Bounds on ground-state correlations in the t–J model on the square lattice with diagonal bonds at n = 5/6

Spin-½ electrons move on an infinite two-dimensional lattice, and the operators c are projected so that no site is doubly occupied. The bond vectors, in the lattice basis, are of two types:
  α (sides): (1,0), (0,1), with t = −1, J = 0.5
  β (diagonals): (1,1), (1,−1), with t = 0.5, J = 0.12
Each site has eight bonds.

  H = Σ_bonds [−t T_ij + J(S_i·S_j − (1/4) n_i n_j)],

with T_ij = Σ_σ (c†_iσ c_jσ + h.c.), n_i = n_i↑ + n_i↓ and S_i the spin at i. There are n = 5/6 electrons per site, and e is the ground-state energy per site. What can be proved about ⟨S(00)·S(01)⟩ and ⟨T(00,01)⟩ and about other local means, in any ground state averaged over the translations and point symmetries of H? Sites are named by position, so 10 is the site at (1,0).

Bounds and proved ranges are rounded outwards (lower ends down, upper ends up), and a tiny safety margin can shift even round values. Percentages and ratios come from the printed numbers.

Averaging also over spin rotations changes none of the means bounded here. The state's expectation values (moments) have the given density, and obey four more kinds of constraint. Minimizing and maximizing a mean over all symmetric moments that do so is a semidefinite program, whose dual certifies the range.

Positivity: ⟨O†O⟩ ≥ 0 for every O on one bond, and for all linear combinations of the following. Operators are taken from windows: those of radius 0 to 3, counted in bonds, around the sites 00 01 02 10 11 12 hold 6, 20, 42 and 72 sites. The largest supplies c_i. That of radius 0 supplies S_i; n_i; c†_i c_j; c_i c_j; ñ_i c_j; S_i c_j; S_i S_j; S_i c_l. Here a pair i, j is a bond; l is two bonds from i; ñ_i = n_i − 2/3. Adjoints and all spin components are included. Positivity is also imposed for all O on the sites 00 01 02 10 11. These involve 799 moments and give e ≥ −1.037.

Energy: a ground state lies below every trial state. Uncorrelated sites, filled at random, have energy −31/144. A Fermi sea with one fixed spin direction on each site (hardly any net spin) gives e ≤ −0.600. Separate strips holding 13/16 of the bonds, in matrix-product states of bond dimension 120, give e ≤ −0.858. So the moments' energy is held below −0.858.

Stationarity: ⟨[H, O]⟩ = 0 for every number-conserving O. A search among O of low degree gave no independent equations with no new moments.

Stability: the state is a ground state of H − μN for some chemical potential μ, so ⟨O†[H − μN, O]⟩ ≥ 0. This is imposed for linear combinations of one-site operators from the window of radius 0. Since μ is unknown, they have to conserve N. For Hermitian O it is the sum rule ⟨[O, [H, O]]⟩ ≥ 0:
  O = n(00) gives −4⟨T(00,01)⟩ + 2⟨T(00,11)⟩ ≥ 0;
  O = Sᶻ(00) gives −⟨T(00,01)⟩ − (4/3)⟨S(00)·S(01)⟩ + 0.5⟨T(00,11)⟩ − 0.32⟨S(00)·S(11)⟩ ≥ 0.

The table has the proved ranges as constraints are added, and then as some are weakened again.
constraints | ⟨S(00)·S(01)⟩ | ⟨T(00,01)⟩ | seconds
single bonds and energy | −0.626 to 0.186 | −0.334 to 0.188 | <0.1
positivity and energy | −0.325 to −0.004 | −0.298 to −0.040 | 9
+ stationarity | −0.325 to −0.004 | −0.298 to −0.040 | 9
+ stability | −0.325 to −0.004 | −0.298 to −0.040 | 9
all four, with the mean-field ceiling −0.600 | −0.345 to 0.124 | −0.306 to 0.066 | 9
no energy ceiling | −0.348 to 0.148 | −0.306 to 0.067 | 9
no energy ceiling and no stability | −0.348 to 0.209 | −0.306 to 0.306 | 8
For ⟨S(00)·S(01)⟩, stationarity leaves the range as it is. With no ceiling it is 1.5 times as wide, and there stability cuts 11% of the range. For ⟨T(00,01)⟩, stationarity leaves the range as it is. With no ceiling it is 1.4 times as wide, and there stability cuts 39% of the range.

With all constraints, the proved ranges are these, beside uncertified values.
mean | bonds apart | proved range | best trial state | mean field
⟨T(00,01)⟩ | 1 | −0.298 to −0.040 | −0.178 | 0.000
⟨T(00,11)⟩ | 1 | −0.089 to 0.326 | 0.115 | 0.253
⟨T(00,12)⟩ | 2 | −0.141 to 0.232 | 0.037 | 0.000
⟨T(00,02)⟩ | 2 | −0.316 to 0.232 | −0.081 | −0.186
⟨S(00)·S(01)⟩ | 1 | −0.325 to −0.004 | −0.182 | −0.174
⟨S(00)·S(11)⟩ | 1 | −0.348 to 0.186 | 0.036 | 0.170
⟨S(00)·S(12)⟩ | 2 | −0.475 to 0.195 | −0.025 | −0.174
⟨S(00)·S(02)⟩ | 2 | −0.411 to 0.200 | 0.043 | 0.171
⟨n(00) n(01)⟩ | 1 | 0.666 to 0.770 | 0.690 | 0.694
⟨n(00) n(11)⟩ | 1 | 0.666 to 0.784 | 0.688 | 0.678
⟨n(00) n(12)⟩ | 2 | 0.666 to 0.805 | 0.688 | 0.694

The sign of the spin correlation is antiferromagnetic for ⟨S(00)·S(01)⟩, and left open for ⟨S(00)·S(11)⟩, ⟨S(00)·S(12)⟩ and ⟨S(00)·S(02)⟩. The ranges exclude the mean-field value of ⟨T(00,01)⟩. The energy itself is known to 28% of the 0.643 gained over the uncorrelated sites: −1.037 ≤ e ≤ −0.858.